Spin conditions in density-matrix bounds: cyclopropenone (C₃H₂O) with C1–C2 and C1–C3 at 1.9 Å, (8e, 8o)

The model geometry is planar C2v, with these bond lengths in Å: C1–O 1.19; C1–C2, C1–C3 1.43; C2–C3 1.35; C2–H1, C3–H2 1.07. Angle: H1–C2–C1 153°. From there C1–C2 and C1–C3 are set to 1.9 Å, with the other exactly given coordinates fixed. H is the Coulomb Hamiltonian of 8 electrons in the 8 natural orbitals of a CASSCF/cc-pVDZ solution, averaged equally over ³B₂ and ¹A₁, with 10 inner orbitals (7 a₁, 3 b₂) kept full. This finite model is defined by its integrals in double precision, and its lower bounds say nothing about the continuum.

Orbitals (C2v labels; main atomic weights):
1 (b₁): π(C1–O); O 2p 64%, C1 2p 34%
2 (a₁): σ(C1–C2, C1–C3); C2/C3 2p 40%, C1 2s 34%
3 (b₁): π(C2–C3); C2/C3 2p 95%
4 (b₂): mixed; C2/C3 2p 48%, C1 2p 26%
5 (a₁): σ*(C1–C2, C1–C3); C2/C3 2p 45%, C1 2s 31%
6 (a₂): π*(C2–C3); C2/C3 2p 100%
7 (b₁): π*(C1–O); C1 2p 64%, O 2p 30%
8 (b₂): mixed; C1 2p 52%, C2/C3 2p 27%

The determinant Φ with occupations |22211000⟩ and unpaired spins up lies at −189.3577 hartree. E is H's lowest triplet eigenvalue, in millihartree (mEh) from there, and −E will be called the correlation energy. How much does each way of imposing the spin tighten the lower bound, and can the bounds order the triplet and the singlet of this H?

Energy bounds are rounded outwards (lower ones down, upper ones up). The gaps and percentages that follow come from the printed numbers.

⟨H⟩ is linear in the one- and two-electron density matrices (the moments), so its minimum under conditions that every state obeys is a lower bound, here certified in interval arithmetic. The minimizing moments are called the optimum. With annihilators a, occupations n = a†a and their total N, ⟨B†B⟩ ≥ 0 for any linear combination B of monomials aa (D), a†a† (Q) or a†a (G). For aaa (T1) or a†aa (T2), the three-electron terms cancel in ⟨B†B + BB†⟩ ≥ 0. T2′ is ⟨B†B + CC†⟩ ≥ 0, where C is of type a†aa and B adds single annihilators to it.

Full CI (600 ³B₂ functions) gives a state Ψ with the leading weights |22211000⟩ 0.850, |22011200⟩ 0.029, |02211020⟩ 0.022, |21220001⟩ 0.019, |22120100⟩ 0.018, |21202001⟩ 0.016 and occupations 1.939, 1.941, 1.887, 1.018, 0.977, 0.109, 0.068, 0.060. Ψ proves E ≤ −113.067 and is numerically exact, so a lower bound's gap to that is its own slack. The lowest singlet (¹A₁, led by |22220000⟩ 0.810, |22202000⟩ 0.037) is at most −188.005, the lowest quintet (⁵A₁, led by |22111100⟩ 0.893, |02111120⟩ 0.025) is at most 56.8 and the lowest septet (⁷A₁, led by |12111110⟩ 0.934, |11120111⟩ 0.034) is at most 338.8.

With only ⟨X(N − 8)⟩ = 0, for X = 1 or a†a, every spin is admitted, so the singlet caps the bound at −188.005. ⟨X(S_z − 1)⟩ = 0 admits every S ≥ 1. ⟨S²⟩ = 2 on spin-averaged moments admits mixtures, such as 2/3 singlet and 1/3 quintet (2/3×0 + 1/3×6 = 2). Those trial states give 2/3×(−188.005) + 1/3×56.8 ≈ −106.4, which is above E, so this mixture does no harm. One can also fix ⟨S²⟩ together with any S_z of the triplet. In the top component, S_z = 1, which is Ψ's and has 5 ↑ and 3 ↓ electrons, ⟨S₋S₊⟩ = 2 − 1×2 = 0, so ⟨XS₊⟩ = 0 as well.

Lower bounds on E, with gaps over the correlation energy (– was not run):
imposed | moments | DQG | DQG+T1 | DQG+T1+T2′ | seconds | ⟨S²⟩ at DQG
no spin | 319 | −215.4 (91%) | −200.1 (77%) | −190.0 (68%) | 0.09/0.2/1.3 | 0.05
S², averaged | 319 | −170.9 (51%) | −139.7 (24%) | −126.10 (12%) | 0.08/0.2/1.3 | 2.00
S_z = 1 alone | 804 | −135.2 (20%) | −121.40 (7.4%) | – | 0.4/0.8 | 2.03
S², S_z = 0 | 804 | −170.2 (51%) | −138.1 (22%) | – | 0.4/0.7 | 2.00
S², S_z = 1, S₊ | 804 | −134.7 (19%) | −121.09 (7.1%) | −114.211 (1.0%) | 0.4/0.8/6.1 | 2.00

The top component closes 63% of the averaged DQG gap. In a true triplet, the projection theorem gives that component's n↑, n↓ = n/2 ± 1/2 ⟨s·S⟩ for an orbital with occupation n and spin s. At the DQG optima (uncertified):
orbital | n↑, n↓ in Ψ | top component | averaged n | averaged ⟨s·S⟩ | implied n↑, n↓
1 | 0.971, 0.968 | 0.964, 0.955 | 1.887 | 0.123 | 1.005, 0.882
2 | 0.994, 0.947 | 0.989, 0.943 | 1.905 | 0.043 | 0.974, 0.931
3 | 0.958, 0.930 | 0.953, 0.889 | 1.809 | 0.169 | 0.989, 0.820
4 | 0.972, 0.046 | 0.960, 0.082 | 1.367 | 0.667 | 1.017, 0.350
5 | 0.947, 0.030 | 0.916, 0.037 | 0.624 | 0.646 | 0.635, −0.011
6 | 0.068, 0.041 | 0.106, 0.045 | 0.174 | 0.153 | 0.164, 0.011
7 | 0.036, 0.033 | 0.049, 0.041 | 0.127 | 0.113 | 0.120, 0.007
8 | 0.055, 0.005 | 0.064, 0.009 | 0.106 | 0.087 | 0.097, 0.010
No triplet has n₁↑ = 1.005, n₄↑ = 1.017 or n₅↓ = −0.011.

With S_z = 1 alone, the DQG optimum breaks ⟨XS₊⟩ = 0 for X = a†₄↓a₄↑.
term of XS₊ | Ψ | that optimum
a†₁↑a†₄↓a₄↑a₁↓ | 0.000 | 0.002
a†₂↑a†₄↓a₄↑a₂↓ | 0.000 | −0.002
a†₃↑a†₄↓a₄↑a₃↓ | 0.000 | −0.001
n₄↓ − n₄↑n₄↓ | 0.001 | 0.019
a†₄↓a†₅↑a₅↓a₄↑ | 0.001 | 0.002
a†₄↓a†₆↑a₆↓a₄↑ | 0.000 | 0.003
a†₄↓a†₇↑a₇↓a₄↑ | 0.000 | 0.000
a†₄↓a†₈↑a₈↓a₄↑ | 0.000 | −0.003
sum | 0.002 (0 before rounding) | 0.020

Even in the top component, the DQG optimum violates T1, for example on orbitals 1 [π(C1–O)], 7 [π*(C1–O)] and 8 [mixed]. For B = a₈↑a₇↓a₁↓ (braces are anticommutators), {B†, B} = n₁↓n₇↓n₈↑ + (1−n₁↓)(1−n₇↓)(1−n₈↑) = 1 − n₁↓ − n₇↓ − n₈↑ + n₁↓n₇↓ + n₁↓n₈↑ + n₇↓n₈↑ has the mean 0.004 in Ψ, but −0.011 in that optimum. Alone, this inequality gives E ≥ −134.5, closing 0.9% of the gap.

There too, the DQG optimum violates T2, for example on orbitals 2 [σ(C1–C2, C1–C3)] and 7 [π*(C1–O)]. For B = a†₇↓a₇↑a₂↓, {B†, B} = n₂↓n₇↑(1−n₇↓) + (1−n₂↓)(1−n₇↑)n₇↓ = n₇↓ + n₂↓n₇↑ − n₂↓n₇↓ − n₇↑n₇↓ has the mean 0.005 in Ψ, but −0.007 in that optimum. Alone, this inequality gains next to nothing.

With averaged moments, the DQG optimum violates T1, for example on orbitals 3 [π(C2–C3)], 5 [σ*(C1–C2, C1–C3)] and 6 [π*(C2–C3)]. Take B₁ = a₆↑a₅↑a₃↓ and B₂ = a₆↑a₅↓a₃↑.
rounded mean of | averaged Ψ | DQG
{B₁†, B₁} = n₃↓n₅↑n₆↑ + (1−n₃↓)(1−n₅↑)(1−n₆↑) = 1 − n₃↓ − n₅↑ − n₆↑ + n₃↓n₅↑ + n₃↓n₆↑ + n₅↑n₆↑ | 0.012 | 0.014
{B₂†, B₂} = n₃↑n₅↓n₆↑ + (1−n₃↑)(1−n₅↓)(1−n₆↑) | 0.011 | −0.003
{B₁†, B₂} = [n₆↑ + (1−n₆↑)]a†₃↓a†₅↑a₅↓a₃↑ = a†₃↓a†₅↑a₅↓a₃↑ | 0.000 | 0.023
The last column's −0.003 for B₂ is already impossible, and the cross term makes it worse. For B = B₁ − B₂, ⟨B†B + BB†⟩ = 0.014 − 0.003 − 2×0.023 = −0.035, against 0.023 in the averaged Ψ.

The singlet is bounded with averaged moments and ⟨S²⟩ = 0. With the top component's bounds and the two trial energies, that encloses its height above the triplet.
conditions | singlet ≥ | at least | at most
DQG | −214.4 | −214.4 − (−113.067) = −101.333 | −188.005 − (−134.7) = −53.305
DQG+T1 | −199.06 | −199.06 − (−113.067) = −85.993 | −188.005 − (−121.09) = −66.915
DQG+T1+T2′ | −189.975 | −189.975 − (−113.067) = −76.908 | −188.005 − (−114.211) = −73.794
DQG proves that the singlet is the lower of the two in these orbitals, and the last rung pins the splitting to a width of 3.114, or 4.2% of the trial energies' difference.